Two unequal rooms joined by three doors

The hard box 0 < x < 9, 0 < y < 5 has a thin hard wall at x = 5, open for 0 < y < 1, 2 < y < 3 and 4 < y < 5. Bound the lowest levels of the continuum −∇².

Bounds, including those on the lowest level's shift, are rounded outwards (lower ones down, upper ones up). Gaps, percentages and the shift come from the printed numbers.

Without the wall, the first levels are 106π²/2025 = 0.5166 and 181π²/2025 = 0.8822. With the doors shut, the first is 2π²/25 = 0.78957. At energy E, the mode sin qy with q = mπ/5 has κ = √(q² − E), and with unit value at the wall and zero at both ends, its slope drops there by D = κ(coth 5κ + coth 4κ).

Weinstein's method lowers the levels by relaxing ψ = 0 on the wall to the single condition ∫gψ dy = 0. Take g = 6 on (1, 1.25), 5 on (1.25, 1.75), 12 on (1.75, 2), 12 on (3, 3.25), 5 on (3.25, 3.75) and 6 on (3.75, 4), so that G = ∫g sin qy dy = [6 cos(q) − cos(5q/4) + 7 cos(7q/4) − 12 cos(2q) + 12 cos(3q) − 7 cos(13q/4) + cos(15q/4) − 6 cos(4q)]/q. At E = 0.769:

m | κ | D | G | G²/D ≤
1 | 0.61173i | −8.093 | 11.512 | −16.37
3 | 1.6685 | 3.337 | 1.748 | 0.92
5 | 3.0167 | 6.033 | −7.858 | 10.24
7 | 4.310 | 8.620 | 3.748 | 1.63
9 | 5.586 | 11.17 | −2.051 | 0.38
11 | 6.856 | 13.71 | 2.341 | 0.40
13 | 8.121 | 16.24 | 1.828 | 0.21
15 | 9.384 | 18.77 | −5.020 | 1.35
17 | 10.645 | 21.29 | 2.633 | 0.33
19 | 11.906 | 23.81 | −0.222 | 0.01

The modes that the table skips have G = 0. The later terms add at most 0.66, for a total of at most −0.24. A negative total means that the constraint removes the one level below E, so λ₁ ≥ 0.769. From above, let ψ solve −∇²ψ = Eψ in each room. Across the doors it is piecewise linear, with 0 at the ends and 1 at 0.5, 3 at 2.5 and 1 at 4.5. Its transform is F = [4 sin(q/2) − 2 sin(q) − 6 sin(2q) + 12 sin(5q/2) − 6 sin(3q) − 2 sin(4q) + 4 sin(9q/2)]/q². At E = 0.778:

m | κ | D | F | F²D ≤
1 | 0.619044i | −14.13 | 1.7942 | −45.48
3 | 1.666 | 3.332 | −0.6413 | 1.38
5 | 3.015 | 6.030 | 2.0264 | 24.77
7 | 4.309 | 8.618 | −0.454 | 1.78
9 | 5.58565 | 11.1713 | 0.882994 | 8.72
11 | 6.855 | 13.71 | −0.5911 | 4.80
13 | 8.120 | 16.24 | 0.132 | 0.29
15 | 9.383 | 18.77 | −0.225 | 0.96
17 | 10.645 | 21.29 | 0.020 | 0.01
19 | 11.905 | 23.81 | −0.005 | 0.01

The modes that the table skips have F = 0. The later terms add at most 1.13, for a total of at most −1.63. This has the sign of ∫|∇ψ|² − Eψ², so λ₁ ≤ 0.778. With several functions of each kind the sums become matrices, whose negative eigenvalues count the levels. The first row below starts afresh, with a constant g on each piece of wall and a single hat function in each door, and later rows subdivide these, most finely near the wall's tips.

functions g, ψ | λ₁ | λ₂ | λ₃ | λ₄ | λ₁'s gap/shift | time
2, 3 | 0.764 to 0.778 | 0.972 to 0.991 | 1.872 to 1.925 | 1.959 to 1.968 | 78% | 0.2 s
8, 7 | 0.7693 to 0.7744 | 0.9791 to 0.9860 | 1.893 to 1.913 | 1.962 to 1.966 | 29% | 0.2 s
16, 17 | 0.7710 to 0.7723 | 0.9813 to 0.9831 | 1.900 to 1.905 | 1.963 to 1.964 | 7.3% | 0.2 s
36, 41 | 0.771595 to 0.771691 | 0.9821 to 0.9823 | 1.902 to 1.903 | 1.963 to 1.964 | 0.54% | 0.4 s

The shift of λ₁ from the shut room is 0.01787 to 0.01798, and the table divides by the first. That is 6.5% of what removing the wall would give, with 60% of it open.